19 + 2 unequal charges on the sphere S² with the logarithmic repulsion −ln r

21 classical particles lie on the unit sphere in ℝ³: 19 of kind A with charge q = 1 and 2 of kind B with charge q = 2. A pair at chord distance r has the energy qq′ times −ln r. Enclose the lowest total energy E₀.

Bounds are rounded outwards (lower ones down, upper ones up). Unless stated otherwise, gaps come from the printed bounds.

With t = x·y = 1 − r²/2, two unit charges have f(t) = −½ ln(2 − 2t). The zonal polynomials of S² are P₁ = t, P₂ = (3t² − 1)/2, P₃ = (5t³ − 3t)/2, P₄ = (35t⁴ − 30t² + 3)/8, … By the addition theorem, Σ_ij z_i z_j P_k(t_ij) ≥ 0 for any weights z.

First take z = q. Then any h = Σ c_k P_k ≤ f with c₁, c₂, … ≥ 0 gives E₀ ≥ [529c₀ − 27h(1)]/2, as Σq = 23 and Σq² = 27. That is the Delsarte–Yudin problem for M = 529/27 ≈ 19.593 equal particles. If their low multipoles vanished, a particle's partners would have Σ t^j = M⟨t^j⟩ − 1, with the uniform average ⟨t^j⟩, that is −1, 5.5309, −1, 2.9185, −1, 1.7989, … The best h of degree m touches f at the nodes t of their Gauss or Radau rule, with weights w, and proves 13.5 Σ w f. The table uses the unrounded t and w.
m | t (w) | f(t) | lower bound
1 | −0.054 (18.59) | −0.3728 | −93.6
2 | −1 (4.6), 0.258 (13.99) | −0.6931, −0.1977 | −80.41
3 | −0.607 (9.12), 0.479 (9.47) | −0.5838, −0.02084 | −74.53
4 | −1 (1.99), −0.349 (9.24), 0.573 (7.36) | −0.6931, −0.4963, 0.07853 | −72.73
5 | −0.802 (4.79), −0.112 (7.89), 0.631 (5.91) | −0.6410, −0.3996, 0.1516 | −71.961
6 | −1 (0.96), −0.661 (5.26), −0.011 (6.97), 0.649 (5.41) | −0.6931, −0.6003, −0.3519, 0.1764 | −71.800

A single h touches f at the same t for all pairs, whatever their charges. Instead give pairs of the kinds a and b their own h_ab = c_ab + Σ G_k[a, b] P_k ≤ f. If the matrices G_k are positive semidefinite, each multipole term T_k = ½ Σ_ij q_i q_j G_k[a_i, a_j] P_k(t_ij) is nonnegative, and E is a constant plus Σ_pairs qq′(f − h_ab) + Σ T_k. A certificate of degree 4, checked in interval arithmetic, is
h_AA = −0.23175 + 0.6526 P₁ + 0.271 P₂ + 0.1194 P₃ + 0.0396 P₄
h_AB = −0.23695 + 0.6321 P₁ + 0.2451 P₂ + 0.0943 P₃ + 0.0251 P₄
h_BB = −0.24405 + 0.6123 P₁ + 0.2217 P₂ + 0.0745 P₃ + 0.016 P₄
The G_k pass an exact positivity test, with determinants 3.7×10⁻⁵, 6.7×10⁻⁶, 2.8×10⁻⁶, 3.6×10⁻⁶. The constant is qq′c_ab for each pair, less ½q² Σ_k G_k[a, a] for each particle:
E₀ ≥ 171 × (−0.23175) + 76 × (−0.23695) + 4 × (−0.24405) − 9.5 × 1.0826 − 4 × 0.9245 = −72.59635.

Semidefinite programs give the best certificates. The middle columns are the dual optimum's nearest shell with at least 0.05 partners, as t (partners), and are uncertified.
degree | A around A | A around B | B around B | lower bound | seconds
1 | −0.037 (18) | −0.087 (19) | −0.138 (1) | −93.6 | 0.06
2 | 0.281 (13.62) | 0.209 (13.9) | 0.133 (1) | −80.35 | 0.1
4 | 0.606 (7.11) | 0.489 (7.58) | 0.366 (0.7) | −72.59 | 0.2
6 | 0.695 (4.88) | 0.535 (6.8) | 0.361 (0.41) | −71.549 | 0.3
8 | 0.698 (4.76) | 0.565 (5.94) | 0.414 (0.43) | −71.4897 | 0.4
13 | 0.7 (4.7) | 0.564 (5.81) | 0.407 (0.57) | −71.4835 | 0.4
22 | 0.7 (4.7) | 0.564 (5.81) | 0.406 (0.57) | −71.4832 | 0.97

The best of 800 numerical descents (point group Cs) has its nearest pairs in these ranges (up to four in a row).
pairs | t (partners) | energy of all such pairs
A around A | 0.75 to 0.55 (4.84), 0.39 to −0.06 (5.58), −0.13 to −0.19 (1.26), −0.33 to −0.41 (1.05) | −44.7200
A around B | 0.6 to 0.54 (5), 0.06 (1), −0.05 to −0.15 (5.5), −0.36 (0.5) | −26.4461
B around B | 0.43 (1) | −0.2569
So −71.4832 ≤ E₀ ≤ −71.4230. Relative to the correlation energy (the 22.94 saved over random positions), the gap is 1.6% with a single h of degree 6, and with matrices 97% at degree 1, 39% at 2, 5.1% at 4, 0.55% at 6, 0.29% at 8, 0.26% at 13 and 0.26% at 22.

From unrounded values, the last gap comes from f − h on AA pairs (40%), f − h on AB pairs (13%), T₁₀ (9%), T₆ (7%) and other terms, each no larger (31% in all). In the degree-22 certificate, the top eigenvectors of G₁, G₂, …, times the charges, weight a B 1.91, 1.73, 1.46, 1.08, 0.6, −0.06 times as much as an A, against the charge ratio 2.